Density-matrix bounds for cyanamide (H₂NCN) as the orbital space grows

The model geometry is Cs, with these bond lengths in Å: C–N1 1.33; C–N2 1.16; N1–H1, N1–H2 1.01. Angles: N1–C–N2 180°, H1–N1–C 118°, H1–N1–H2 116°. H(M) is the Coulomb Hamiltonian of 10 electrons in the 5 highest filled orbitals of restricted Hartree–Fock/cc-pVDZ and the first M − 5 of their MP2 natural virtual orbitals, with 6 inner orbitals (6 a′) kept full. This finite model is defined by its integrals in double precision, and its lower bounds say nothing about the continuum.

Orbitals (Cs labels; main atomic weights; outer means beyond the valence shells):
1 (a″): σ(N–H); N1 2p 60%, H 1s 32%
2 (a′): π(C–N); N1 2p 50%, C 2p 32%
3 (a′): on N2; N2 2p 61%, N2 2s 29%
4 (a″): π(C–N2); N2 2p 50%, C 2p 44%
5 (a′): mixed; N2 2p 47%, N1 2p 38%
6 (a″): π*(C–N2); N2 2p 49%, C 2p 48%
7 (a′): π*(C–N2); C 2p 54%, N2 2p 37%
8 (a′): partly outer
9 (a″): σ*(N–H); H 1s 58%, N1 2p 34%
10 (a′): outer N1 p
11 (a′): partly outer

E(M) is its lowest singlet eigenvalue, in millihartree (mEh) from the Hartree–Fock determinant Φ, at −147.9237 hartree. How tight are the lower bounds at M = 7, 8, 9, 10 and 11, and does a bound for one space hold in the next?

Energy bounds are rounded outwards (lower ones down, upper ones up), and the tabulated MP2, CCSD and CCSD(T) energies towards E. The gaps and percentages that follow come from the printed numbers.

⟨H⟩ is linear in the one- and two-electron density matrices (the moments), so its minimum under conditions that every state obeys is a lower bound, here certified in interval arithmetic. The minimizing moments are called the optimum. With annihilators a, occupations n = a†a and their total N, ⟨B†B⟩ ≥ 0 for any linear combination B of monomials aa (D), a†a† (Q) or a†a (G). For aaa (T1) or a†aa (T2), the three-electron terms cancel in ⟨B†B + BB†⟩ ≥ 0. The moments are spin-invariant, and obey the sum rules ⟨X(N − 10)⟩ = ⟨XS_z⟩ = 0 for X = 1 or a†a.

The MP2 occupations of orbitals 6 to 11 are 0.049, 0.049, 0.016, 0.011, 0.0086, 0.0061. Full CI gives the trial states Ψ, which are numerically exact.
M | determinants | totally symmetric singlet functions | distinct moments | E ≤
7 | C(7,5)² = 441 | 104 | 353 | −77.145
8 | C(8,5)² = 3,136 | 606 | 583 | −102.901
9 | C(9,5)² = 15,876 | 2,676 | 906 | −115.243
10 | C(10,5)² = 63,504 | 9,772 | 1,358 | −135.537
11 | C(11,5)² = 213,444 | 30,632 | 1,969 | −140.08

Lower bounds, each with its gap over the correlation energy −E(M) and its seconds (– was not run):
M | DQ | DQG | DQG+T1 | DQG+T1+T2
7 | −271.1 (251%, 0.05) | −79.66 (3.3%, 0.1) | −79.117 (2.6%, 0.2) | −77.707 (0.73%, 1.5)
8 | −563 (447%, 0.1) | −107.40 (4.4%, 0.3) | −105.60 (2.6%, 0.6) | −103.442 (0.53%, 4.5)
9 | −743 (545%, 0.4) | −123.60 (7.3%, 0.7) | −119.41 (3.6%, 1.6) | −115.875 (0.55%, 17)
10 | −1556 (1048%, 1.6) | −146.13 (7.8%, 2.3) | −140.47 (3.6%, 5.3) | −136.242 (0.52%, 44)
11 | −1825 (1203%, 3.4) | −155.20 (11%, 4.1) | −147.70 (5.4%, 10) | –

At M = 7 (moments are uncertified), the DQG optimum violates T1, for example on orbitals 1 [σ(N–H)], 3 [on N2], 4 [π(C–N2)] and 6 [π*(C–N2)]. Take B₁ = a₄↑a₃↓a₃↑, B₂ = a₆↓a₆↑a₁↑ and B₃ = a₆↓a₆↑a₄↑, with {B₁†, B₂} = 0 (braces are anticommutators).
rounded mean of | Ψ | DQG
{B₁†, B₁} = n₃↑n₃↓n₄↑ + (1−n₃↑)(1−n₃↓)(1−n₄↑) = 1 − n₃↑ − n₃↓ − n₄↑ + n₃↑n₃↓ + n₃↑n₄↑ + n₃↓n₄↑ | 0.96934 | 0.96847
{B₂†, B₂} = n₁↑n₆↑n₆↓ + (1−n₁↑)(1−n₆↑)(1−n₆↓) | 0.01902 | 0.02071
{B₃†, B₃} = n₄↑n₆↑n₆↓ + (1−n₄↑)(1−n₆↑)(1−n₆↓) | 0.00281 | 0.00205
{B₁†, B₃} = [n₄↑ + (1−n₄↑)]a†₃↑a†₃↓a₆↓a₆↑ = a†₃↑a†₃↓a₆↓a₆↑ | −0.04003 | −0.04177
{B₂†, B₃} = [n₆↑n₆↓ − (1−n₆↑)(1−n₆↓)]a†₁↑a₄↑ = −(1 − n₆↑ − n₆↓)a†₁↑a₄↑ | −0.00293 | −0.00341
For B = B₁ + 3B₂ + 19B₃, the last column gives ⟨B†B + BB†⟩ = 0.96847 + 9×0.02071 + 361×0.00205 − 38×0.04177 − 114×0.00341 = −0.08109, against 0.29977 in Ψ. Alone, this 3×3 block gains next to nothing.

At M = 7, the DQG optimum violates T2, for example on orbitals 2 [π(C–N)], 4 [π(C–N2)], 5 [mixed] and 6, 7 [π*(C–N2)]. Take B₁ = a†₅↓a₇↑a₄↑, B₂ = a†₂↓a₇↑a₄↑ and B₃ = a†₇↓a₇↑a₆↑.
rounded mean of | Ψ | DQG
{B₁†, B₁} = n₄↑(1−n₅↓)n₇↑ + (1−n₄↑)n₅↓(1−n₇↑) = n₅↓ − n₄↑n₅↓ + n₄↑n₇↑ − n₅↓n₇↑ | 0.0271 | 0.0295
{B₂†, B₂} = (1−n₂↓)n₄↑n₇↑ + n₂↓(1−n₄↑)(1−n₇↑) | 0.0242 | 0.0261
{B₃†, B₃} = n₆↑n₇↑(1−n₇↓) + (1−n₆↑)(1−n₇↑)n₇↓ | 0.0069 | 0.0060
{B₁†, B₂} = −[n₄↑n₇↑ − (1−n₄↑)(1−n₇↑)]a†₂↓a₅↓ = (1 − n₄↑ − n₇↑)a†₂↓a₅↓ | −0.0024 | −0.0026
{B₁†, B₃} = [n₇↑ + (1−n₇↑)]a†₄↑a†₇↓a₆↑a₅↓ = a†₄↑a†₇↓a₆↑a₅↓ | 0.0117 | 0.0129
{B₂†, B₃} = [n₇↑ + (1−n₇↑)]a†₄↑a†₇↓a₆↑a₂↓ = a†₄↑a†₇↓a₆↑a₂↓ | −0.0065 | −0.0071
For B = 2B₁ − B₂ − 4B₃, the last column gives ⟨B†B + BB†⟩ = 4×0.0295 + 0.0261 + 16×0.0060 + 4×0.0026 − 16×0.0129 − 8×0.0071 = −0.0127, against 0.0134 in Ψ. Alone, this 3×3 block gives E ≥ −79.61, closing 2.0% of the gap.

At M = 8, the DQG optimum violates T1, for example on orbitals 3 [on N2], 4 [π(C–N2)], 6 [π*(C–N2)] and 8 [partly outer]. Take B₁ = a₈↑a₄↑a₃↓ and B₂ = a₆↑a₄↓a₄↑.
rounded mean of | Ψ | DQG
{B₁†, B₁} = n₃↓n₄↑n₈↑ + (1−n₃↓)(1−n₄↑)(1−n₈↑) = 1 − n₃↓ − n₄↑ − n₈↑ + n₃↓n₄↑ + n₃↓n₈↑ + n₄↑n₈↑ | 0.0053 | 0.0055
{B₂†, B₂} = n₄↑n₄↓n₆↑ + (1−n₄↑)(1−n₄↓)(1−n₆↑) | 0.0026 | 0.0004
{B₁†, B₂} = −[n₄↑ + (1−n₄↑)]a†₃↓a†₈↑a₆↑a₄↓ = −a†₃↓a†₈↑a₆↑a₄↓ | −0.0018 | −0.0040
In the last column the cross term's size exceeds the Cauchy–Schwarz limit √(0.0055×0.0004) = 0.0015. For B = B₁ + 2B₂, ⟨B†B + BB†⟩ = 0.0055 + 4×0.0004 − 4×0.0040 = −0.0089, against 0.0085 in Ψ. Alone, this 2×2 block gives E ≥ −107.31, closing 2.0% of the gap.

At M = 8, the DQG optimum violates T2, for example on orbitals 3 [on N2], 4 [π(C–N2)], 6 [π*(C–N2)] and 8 [partly outer]. Take B₁ = a†₃↓a₆↑a₃↑ and B₂ = a†₄↓a₈↑a₃↑.
rounded mean of | Ψ | DQG
{B₁†, B₁} = n₃↑(1−n₃↓)n₆↑ + (1−n₃↑)n₃↓(1−n₆↑) = n₃↓ − n₃↑n₃↓ + n₃↑n₆↑ − n₃↓n₆↑ | 0.0053 | 0.0039
{B₂†, B₂} = n₃↑(1−n₄↓)n₈↑ + (1−n₃↑)n₄↓(1−n₈↑) | 0.0031 | 0.0005
{B₁†, B₂} = −[n₃↑ + (1−n₃↑)]a†₄↓a†₆↑a₈↑a₃↓ = −a†₄↓a†₆↑a₈↑a₃↓ | −0.0018 | −0.0040
In the last column the cross term's size exceeds the Cauchy–Schwarz limit √(0.0039×0.0005) = 0.0014. For B = B₁ + B₂, ⟨B†B + BB†⟩ = 0.0039 + 0.0005 − 2×0.0040 = −0.0036, against 0.0048 in Ψ. Alone, this 2×2 block gives E ≥ −107.30, closing 2.2% of the gap.

The best bounds enclose the fall in E at each step. The last two columns name the first trial state that lies below the smaller space's lower bound.
step | at least | at most | undercuts DQG | undercuts DQ
7 → 8 | −77.707 − (−102.901) = 25.194 | −77.145 − (−103.442) = 26.297 | M = 8 | none here
8 → 9 | −103.442 − (−115.243) = 11.801 | −102.901 − (−115.875) = 12.974 | M = 9 | none here
9 → 10 | −115.875 − (−135.537) = 19.662 | −115.243 − (−136.242) = 20.999 | M = 10 | none here
10 → 11 | −136.242 − (−140.08) = 3.838 | −135.537 − (−147.70) = 12.163 | none here | none here
So a bound does not carry over: the best one for M = 7, 8, 9 or 10 is provably false in the next space.

Floating-point approximations, and the side of E(M) on which the bounds put them:
M | MP2 | CCSD | CCSD(T)
7 | −64.7 above | −76.19 above | −76.51 above
8 | −97.9 above | −101.47 above | −101.86 above
9 | −107.5 above | −113.66 above | −114.17 above
10 | −125.5 above | −133.81 above | −134.39 above
11 | −129.4 above | −138.28 above | −138.93 above
With all 41 virtual orbitals, MP2 gives −239.4.